Josephson-coupled rotors on a graph of five sites and five bonds

Each site has an angle θᵢ of period 2π, with Lᵢ = −i∂/∂θᵢ and θᵢⱼ = θᵢ − θⱼ. Enclose the lowest eigenvalue E₀ of
  (a) H = L₁² + 3L₂² + 3L₃² + 3L₄² + L₅² − 60 cos θ₁₂ − 60 cos θ₁₃ − 60 cos θ₂₄ − 60 cos θ₃₄ − 60 cos θ₄₅
  (b) H = L₁² + L₂² + L₃² + L₄² + L₅² − 12 cos θ₁₂ − 16 cos θ₁₃ − 20 cos θ₂₄ − 16 cos θ₃₄ − 20 cos θ₄₅
  (c) H = L₁² + L₂² + L₃² + L₄² + L₅² − 40 cos θ₁₂ − 40 cos θ₁₃ − 6 cos θ₂₄ − 6 cos θ₃₄ − 40 cos θ₄₅
  (d) H = 3L₁² + L₂² + L₃² + L₄² + L₅² − 30 cos θ₁₂ − 30 cos θ₁₃ − 6 cos θ₂₄ − 6 cos θ₃₄ − 8 cos θ₄₅

Bounds are rounded outwards (lower ones down, upper ones up). Percentages come from the rounded numbers as printed.

(a) For positive ψ, the least value of Hψ/ψ is a lower bound (Barta). Take ln ψ = 2 cos θ₁₂ + 2 cos θ₁₃ + cos θ₂₄ + cos θ₃₄ + 2 cos θ₄₅. With aᵢⱼ for its coefficients and sᵢ = Σⱼ aᵢⱼ, Lᵢ²ψ/ψ = Σⱼ aᵢⱼ cos θᵢⱼ − (Σⱼ aᵢⱼ sin θᵢⱼ)², and by Cauchy–Schwarz the square is at most sᵢΣⱼ aᵢⱼ sin²θᵢⱼ. The sites have s = 4, 3, 3, 4, 2. For H = Σ CᵢLᵢ² − Σ Jᵢⱼ cos θᵢⱼ, a bond with cosine c then contributes at least −aᵢⱼ(Cᵢsᵢ + Cⱼsⱼ)(1 − c²) − [Jᵢⱼ − aᵢⱼ(Cᵢ + Cⱼ)]c:
  1–2, 1–3: −26(1 − c²) − 52c ≥ −52, at c = 1
  2–4, 3–4: −21(1 − c²) − 54c ≥ −54, at c = 1
  4–5: −28(1 − c²) − 52c ≥ −365/7, at c = 13/14
Adding the minima, E₀ ≥ −1849/7 ≥ −264.1429.

For an upper bound, take cos¹⁴(θ₁₂/2) cos¹⁴(θ₁₃/2) cos¹²(θ₂₄/2) cos¹⁰(θ₄₅/2). These bonds form a tree, so their angles are independent. A power n has ⟨cos θ⟩ = n/(n + 1), and adds n²/(8n − 4) to ⟨L²⟩ at each end. A bond outside the tree has the product of these means along its path, as the sines average to 0. So ⟨H⟩ = 4·(49/27) + 4·(49/27) + 6·(36/23) + 4·(25/19) − 60·(14/15) − 60·(14/15) − 60·(12/13) − 60·(14/15)·(14/15)·(12/13) − 60·(10/11) ≤ −241.0032.

Hence −264.1429 ≤ E₀ ≤ −241.0032, a gap of 39% of the trial energy's height above the classical minimum (300 − 241.0032 = 58.9968).

(b) Take ln ψ = cos θ₁₂ + (3/2) cos θ₁₃ + (3/2) cos θ₂₄ + cos θ₃₄ + (3/2) cos θ₄₅. The sites have s = 5/2, 5/2, 5/2, 4, 3/2. The bonds give
  1–2: −5(1 − c²) − 10c ≥ −10, at c = 1
  1–3: −(15/2)(1 − c²) − 13c ≥ −197/15, at c = 13/15
  2–4: −(39/4)(1 − c²) − 17c ≥ −2677/156, at c = 34/39
  3–4: −(13/2)(1 − c²) − 14c ≥ −14, at c = 1
  4–5: −(33/4)(1 − c²) − 17c ≥ −17, at c = 1
Adding the minima, E₀ ≥ −71.2936.

For an upper bound, take cos¹⁰(θ₁₃/2) cos¹⁰(θ₂₄/2) cos¹⁰(θ₃₄/2) cos⁸(θ₄₅/2). So ⟨H⟩ = 2·(25/19) + 2·(25/19) + 2·(25/19) + 2·(16/15) − 12·(10/11)·(10/11)·(10/11) − 16·(10/11) − 20·(10/11) − 16·(10/11) − 20·(8/9) ≤ −64.0382.

Hence −71.2936 ≤ E₀ ≤ −64.0382, a gap of 36% of the trial energy's height above the classical minimum (84 − 64.0382 = 19.9618).

(c) Take ln ψ = (5/2) cos θ₁₂ + (5/2) cos θ₁₃ + (1/2) cos θ₂₄ + (1/2) cos θ₃₄ + 3 cos θ₄₅. The sites have s = 5, 3, 3, 4, 3. The bonds give
  1–2, 1–3: −20(1 − c²) − 35c ≥ −565/16, at c = 7/8
  2–4, 3–4: −(7/2)(1 − c²) − 5c ≥ −37/7, at c = 5/7
  4–5: −21(1 − c²) − 34c ≥ −730/21, at c = 17/21
Adding the minima, E₀ ≥ −2783/24 ≥ −115.9584.

For an upper bound, take cos¹²(θ₁₂/2) cos¹²(θ₁₃/2) cos⁶(θ₂₄/2) cos¹²(θ₄₅/2). So ⟨H⟩ = 2·(36/23) + 2·(36/23) + 2·(9/11) + 2·(36/23) − 40·(12/13) − 40·(12/13) − 6·(6/7) − 6·(12/13)·(12/13)·(6/7) − 40·(12/13) ≤ −109.2664.

Hence −115.9584 ≤ E₀ ≤ −109.2664, a gap of 29% of the trial energy's height above the classical minimum (132 − 109.2664 = 22.7336).

(d) Take ln ψ = cos θ₁₂ + (3/2) cos θ₁₃ + (1/2) cos θ₂₄ + (1/2) cos θ₃₄ + cos θ₄₅. The sites have s = 5/2, 3/2, 2, 2, 1. The bonds give
  1–2: −9(1 − c²) − 26c ≥ −26, at c = 1
  1–3: −(57/4)(1 − c²) − 24c ≥ −1851/76, at c = 16/19
  2–4: −(7/4)(1 − c²) − 5c ≥ −5, at c = 1
  3–4: −2(1 − c²) − 5c ≥ −5, at c = 1
  4–5: −3(1 − c²) − 6c ≥ −6, at c = 1
Adding the minima, E₀ ≥ −5043/76 ≥ −66.3553.

For an upper bound, take cos⁸(θ₁₂/2) cos⁸(θ₁₃/2) cos⁶(θ₂₄/2) cos⁴(θ₄₅/2). So ⟨H⟩ = 4·(16/15) + 4·(16/15) + 2·(9/11) + 2·(4/7) − 30·(8/9) − 30·(8/9) − 6·(6/7) − 6·(8/9)·(8/9)·(6/7) − 8·(4/5) ≤ −57.6271.

Hence −66.3553 ≤ E₀ ≤ −57.6271, a gap of 39% of the trial energy's height above the classical minimum (80 − 57.6271 = 22.3729).